Casimir inequalities for a spin-(1, ½, 5/2) Heisenberg strip with three sites, one heptagon and one octagon per cell

Each cell n ∈ ℤ has spins aₙ, bₙ and cₙ of lengths 1, ½ and 5/2 (ħ = 1), and

H = Σₙ [aₙ·bₙ + 2 (aₙ·bₙ₊₁ + bₙ·cₙ + cₙ·aₙ₊₂)].

Bound the ground-state energy per cell, e, in exact rationals by adding angular momenta.

Bounds are rounded outwards (lower ones down, upper ones up), but a fraction's decimal after ≈ is rounded to the nearest. The gap and percentages come from the printed bounds.

Averaged over n, let x = ⟨aₙ·bₙ⟩, y = ⟨aₙ·bₙ₊₁⟩, z = ⟨bₙ·cₙ⟩ and u = ⟨cₙ·aₙ₊₂⟩, so that e = x + 2y + 2z + 2u. A block here is two groups of spins, with one coupling inside each and one between them. The pairs in a group of total length A add up to [A(A + 1) − Σs(s + 1)]/2, and groups of lengths A ≥ B have a scalar product in [−B(A + 1), AB]. A block's lowest level is a linear inequality on the means, and a linear program combines these.

Single bonds give x ≥ −1, y ≥ −1, z ≥ −7/4 and u ≥ −7/2, so e ≥ −1 − 2 − 7/2 − 7 = −27/2 = −13.5.

Blocks of three spins:
- b₁·(a₁ + c₁) ≥ −½×(7/2 + 1), so x + z ≥ −9/4 (the last optimum had −11/4).
- b₂·(a₁ + c₂) ≥ −½×(7/2 + 1), so y + z ≥ −9/4 (was −11/4).
- a₃·(c₁ + b₄) ≥ −1×(3 + 1), so y + u ≥ −4 (was −9/2).
Then e = (x + z) + (y + z) + (y + u) + u ≥ −9/4 − 9/4 − 4 − 7/2 = −12. An optimal point is x = −1/2, y = −1/2, z = −7/4, u = −7/2. Such blocks of four, five or six gain nothing in x, y, z and u alone.

Bring in the uncoupled p = ⟨bₙ·bₙ₊₁⟩, q = ⟨cₙ·bₙ₊₂⟩, r = ⟨bₙ·bₙ₊₂⟩ and t = ⟨cₙ·bₙ₊₃⟩, which must cancel in the end:
- With c₁ + b₃ + b₄ of length 3/2, 5/2 or 7/2, 7 a₃·(c₁ + b₃ + b₄) + 2 (c₁·b₃ + c₁·b₄ + b₃·b₄) is at least −35/2 − 13/2 = −24, −49/2 − 3/2 = −26 or −63/2 + 11/2 = −26, so 7x + 7y + 7u + 2p + 2q + 2t ≥ −26.
- With b₁ + c₁ of length 2 or 3, −6 b₃·(b₁ + c₁) + b₁·c₁ is at least −6 − 7/4 = −31/4 or −9 + 5/4 = −31/4, so z − 6q − 6r ≥ −31/4.
- With b₃ + b₄ of length 0 or 1, −2 c₁·(b₃ + b₄) + 5 b₃·b₄ is at least 0 − 15/4 = −15/4 or −5 + 5/4 = −15/4, so 5p − 2q − 2t ≥ −15/4.
- With b₁ + b₃ of length 0 or 1, −2 b₂·(b₁ + b₃) + b₁·b₃ is at least 0 − 3/4 = −3/4 or −1 + 1/4 = −3/4, so −4p + r ≥ −3/4.
- c₁·b₄ ≤ ½×5/2, so t ≤ 5/4.
Then e = (1/7)(7x + 7y + 7u + 2p + 2q + 2t) + (y + u) + (77/39)z + (1/39)(z − 6q − 6r) + (6/91)(5p − 2q − 2t) + (2/13)(−4p + r) − (2/13)t ≥ −26/7 − 4 − 539/156 − 31/156 − 45/182 − 3/26 − 5/26 = −155/13 ≈ −11.9231. An optimal point is x = −11/26, y = −1/2, z = −7/4, u = −7/2, p = 9/52, q = 55/52, r = −3/52, t = 5/4.

All two-group blocks of up to six among nine consecutive spins (ordered a₁, b₁, c₁, a₂, …), with 24 unknowns, give e ≥ −11.8546 from 23 inequalities, a separate certificate that is not printed. The uncoupled p, q, r and t were picked with hindsight, by trying subsets of the means in this program's certificate.

From above, take products of blocks in which two groups at full length are coupled to their least total spin. The projection theorem gives the moments, and a bond between blocks has their product. Periods of 1, 2 and 3 cells were searched.
- Single spins, repeated every two cells: point a₁, b₁, c₂ up and c₁, a₂, b₂ down. Then x = 1/2, y = −1/2, z = −5/4 and u = −5/2, so e ≤ −8.
- Pairs, repeated every two cells: couple c₁ with a₃ to total spin 3/2, pointing up, so that ⟨c₁·a₃⟩ = −7/2, ⟨cᶻ₁⟩ = 21/10 and ⟨aᶻ₃⟩ = −3/5; likewise c₂ with a₄, pointing down; point b₂ up and b₁ down. Then x = 3/10, y = −3/10, z = −21/20 and u = −7/2, so e ≤ −47/5 = −9.4.
- Up to five spins, repeated every two cells: couple c₁ with b₁ + a₃ (spin 3/2) to total spin 1, pointing up, so that ⟨b₁·c₁⟩ = −7/4, ⟨c₁·a₃⟩ = −7/2, ⟨cᶻ₁⟩ = 7/4, ⟨bᶻ₁⟩ = −1/4 and ⟨aᶻ₃⟩ = −1/2; likewise c₂ with b₂ + a₄, pointing down. Then x = 1/8, y = −1/8, z = −7/4 and u = −7/2, so e ≤ −85/8 = −10.625.

Numerically, locally translation-invariant density matrices on 7 spins certify e ≥ −11.647 (3 s for the best cluster tried), and a matrix-product state of bond dimension 32 certifies e ≤ −10.973 (4 s). The gap between the rational bounds −11.8546 (from all two-group blocks) and −85/8 is 1.23, about 11% of |e| ≈ 10.973.

The matrix-product state has x = −0.270, y = −0.238, z = −1.684, u = −3.429, p = 0.031, q = 0.685, r = −0.102 and t = 0.446 (uncertified). Its excess over −155/13, which includes its own error, is the sum of each inequality's slack times its multiplier:

inequality | slack | multiplier | product
7x + 7y + 7u + 2p + 2q + 2t ≥ −26 | 0.765 | 1/7 | 0.109
y + u ≥ −4 | 0.333 | 1 | 0.333
z ≥ −7/4 | 0.066 | 77/39 | 0.130
z − 6q − 6r ≥ −31/4 | 2.568 | 1/39 | 0.066
5p − 2q − 2t ≥ −15/4 | 1.643 | 6/91 | 0.108
−4p + r ≥ −3/4 | 0.524 | 2/13 | 0.081
t ≤ 5/4 | 0.804 | 2/13 | 0.124

These products, from the rounded means, add up to 0.951.

With coupling J on the y, z and u bonds, e = x + Jy + Jz + Ju. Keep to coupled pairs. Other blocks then matter too:
- b₂·(a₁ + a₂) ≥ −½×(2 + 1), so x + y ≥ −3/2.
- a₃·(c₁ + b₃) ≥ −1×(3 + 1), so x + u ≥ −4.
- b₂·(a₁ + a₂ + c₂) ≥ −½×(9/2 + 1), so x + y + z ≥ −11/4.

J | optimal x, y, z, u | e ≥
0 to 1/2 | −1, −1/2, −5/4, −3 | −1 − (19/4)J
1/2 to 4 | −1/2, −1/2, −7/4, −7/2 | −1/2 − (23/4)J